Weighted cluster bounds for the extended Hubbard model on the Lieb lattice at n = 1

Spin-½ electrons move on an infinite two-dimensional lattice with sites A, B and C in each cell. Each cell's bonds, with the far end's cell offset in brackets, are A–B, A–C, B–A(1,0), C–A(0,1). Coordination numbers are 4 for A, and 2 for B and C.

  H = Σ_bonds [−t T_ij + V q_i q_j] + Σ_sites (U/2) q_i²,

with T_ij = Σ_σ (c†_iσ c_jσ + h.c.) and q_i = n_i − 1. Here t = 1, V = 1 and U = 10. There is n = 1 electron per site, and e is the ground-state energy per site. How well do clusters of 2 to 8 sites bound e from below?

Bounds are rounded outwards (lower ones down, upper ones up), and levels are rounded down unless marked “about”. Unless stated otherwise, gaps and percentages come from the printed numbers.

Single bonds. Sharing each site's terms equally among its bonds writes H as a sum of two-site operators h.
  4 per cell (1 = A, 2 = B): h = −T_12 + q_1 q_2 + 1.25 q_1² + 2.5 q_2². Its covalent and even ionic singlets form [[0, −2], [−2, 2.75]]. With N = 0 to 4 electrons the lowest levels are 4.75, 1.875 − 0.125√89 ≥ 0.6957, 1.375 − 0.125√377 ≥ −1.0521, 1.875 − 0.125√89 ≥ 0.6957 and 4.75.
The minima add, so e ≥ 4 × (−1.0521)/3 = −1.4028.

Upper bounds come from trial states. Uncorrelated sites, filled at random so as to minimize just the on-site terms, have energy 0. A Hartree–Fock state (local spins up to 0.48, a net spin of 0.17 per site) gives e ≤ −0.2883. Separate strips holding 15/16 of the bonds, in matrix-product states of bond dimension 120, give e ≤ −0.3073. A gap is the distance from a lower bound to −0.3073, relative to the energy 0.3073 gained over the uncorrelated sites.

Anderson's clusters. Averaging a ground state over the lattice's symmetries keeps its energy and gives equivalent terms equal means. The equivalent sites are B ~ C. So if a cluster operator h has the same total coefficient, for each type of term, as one cell of H, then 3e = ⟨h⟩, which is at least the lowest level λ of h over all sectors of particle number and Sᶻ. Particle–hole symmetry makes a chemical potential unnecessary. A cluster's means refer to the lowest state of h, or to a mixture if there are several. The table gives the lower bound on e when each total is shared equally, and when the shares are optimized. Sites are named by position, so B10 is site B of cell (1,0).
row | sites | shape | bonds | largest sector | equal weights | optimized | gap | seconds
(a) | A00 B00 C00 | path | 2 | 9 | −0.8160 | −0.8160 | 166% | <0.1
(b) | A00 B00 A10 | path | 2 | 9 | −0.6978 | −0.6978 | 127% | <0.1
(c) | B01 C10 A11 B11 | star | 3 | 36 | −0.5965 | −0.5965 | 94% | <0.1
(d) | A00 B00 C00 A01 | path | 3 | 36 | −0.7784 | −0.6109 | 99% | 0.1
(e) | B01 C10 A11 B11 C11 | star | 4 | 100 | −0.4765 | −0.4765 | 55% | <0.1
(f) | A01 B01 C10 A11 B11 C11 | tree | 5 | 400 | −0.5904 | −0.4067 | 32% | 0.4
(g) | B00 B01 A10 B10 C10 A11 B11 | tree | 6 | 1225 | −0.5458 | −0.4576 | 49% | 0.9
(h) | A01 B01 A10 C10 A11 B11 C11 | tree | 6 | 1225 | −0.6204 | −0.3869 | 26% | 1
(i) | A00 B00 C00 A01 B01 A10 C10 A11 | 8-ring | 8 | 4900 | −0.5306 | −0.5306 | 73% | 2
(j) | A01 B01 A10 C10 A11 B11 C11 A12 | tree | 7 | 4900 | −0.6189 | −0.3751 | 22% | 11
With equal weights (d), (f), (g), (h), (i) and (j) each lose to some smaller cluster. Optimized, (f) with 6 sites beats every equal-weight row. At equal size, optimized (j) beats (i) despite having fewer bonds.

Number the sites as listed, from 1. Row (d) has bonds 12 13 34. Its optimized weights round to
  h = −0.92 T_12 − 2 T_13 − 1.08 T_34 + 5.28 q_1² − 0.28 q_4² + 1.07 q_2² + 8.93 q_3² + 0.55 q_1 q_2 + 2 q_1 q_3 + 1.45 q_3 q_4.
With 0, 1, 2, … electrons the lowest levels are about 19.00, 5.77, −0.72, −1.829, −1.833, −1.829, −0.72, 5.77, 19.00. The proved minimum gives e ≥ −1.8327/3 = −0.6109.

Row (f) has bonds 12 24 34 45 46. Its optimized weights round to
  h = −0.35 T_12 − 1.39 T_24 − 2.26(T_34 + T_45 + T_46)/3 − 0.03 q_1² + 5.03 q_4² + 7.8 q_2² + 2.2(q_3² + q_5² + q_6²)/3 + 3.9 q_1 q_2 + 0.95 q_2 q_4 − 0.85(q_3 q_4 + q_4 q_5 + q_4 q_6)/3.
The levels are about 19.00, 6.08, 1.08, 0.06, −0.59, −1.225, −1.220, −1.225, −0.59, 0.06, 1.08, 6.08, 19.00. The proved minimum gives e ≥ −1.2250/3 ≥ −0.4084. A separate certificate, not shown, has less rounded coefficients, and its own minimum over all particle numbers gives −0.4067.

Row (h) has bonds 12 25 34 45 56 57. In its certificate, h is the sum over rows of the coefficient times the average of the operators.
operators | equal share | mean at equal shares (uncertified) | optimized coefficient, rounded
T_ij, total −4:
  T_12, T_34 | 1/3 | 1.16 | −0.38
  T_25, T_45 | 1/3 | 0.51 | −2.2
  T_56, T_57 | 1/3 | 0.80 | −1.42
q_i² on A, total 5:
  q_1², q_3² | 2/3 | 0.10 | −0.01
  q_5² | 1/3 | 0.20 | 5.01
q_i² on B and C, total 10:
  q_2², q_4² | 1/2 | 0.13 | 9.01
  q_6², q_7² | 1/2 | 0.07 | 0.99
q_i q_j, total 4:
  q_1 q_2, q_3 q_4 | 1/3 | −0.10 | 4.79
  q_2 q_5, q_4 q_5 | 1/3 | −0.04 | 0.26
  q_5 q_6, q_5 q_7 | 1/3 | −0.06 | −1.05
The levels are about 19.00, 11.25, 4.13, −0.08, −0.70, −1.137, −1.159, −1.161, −1.159, −1.137, −0.70, −0.08, 4.13, 11.25, 19.00. The proved minimum gives e ≥ −1.1609/3 ≥ −0.3870. A separate certificate with less rounded coefficients gives −0.3869. Equal weights let ⟨T_12⟩ exceed ⟨T_25⟩ by 0.65, and the optimum brings both to about 0.57.

Reweighting (h) gains 0.2335, or 75% of its gap at equal weights. By the unrounded bounds of separate runs, reweighting only q_i² gives 45% of that gain, only T_ij gives 19% and only q_i q_j gives 9%. Reweighting all but q_i² gives 29%, all but T_ij gives 86% and all but q_i q_j gives 99%.

The gap 0.0796 of (h) splits among the terms of H by the difference of their uncertified means:
term | coefficient per site | mean in the bound | in the best trial state | part of the gap
T_ij | −4/3 | 0.56894 | 0.43306 | 0.181
q_i² on A | 5/3 | 0.12098 | 0.08711 | −0.056
q_i² on B and C | 10/3 | 0.06285 | 0.04595 | −0.056
q_i q_j | 4/3 | −0.02954 | −0.02118 | 0.011

Result: −0.3751 ≤ e ≤ −0.3073, a gap of 22%. The lower bound comes from row (j), by a separate certificate that is not shown. The best mean-field energy found, −0.2883, is too high by 0.0190 to 0.0868.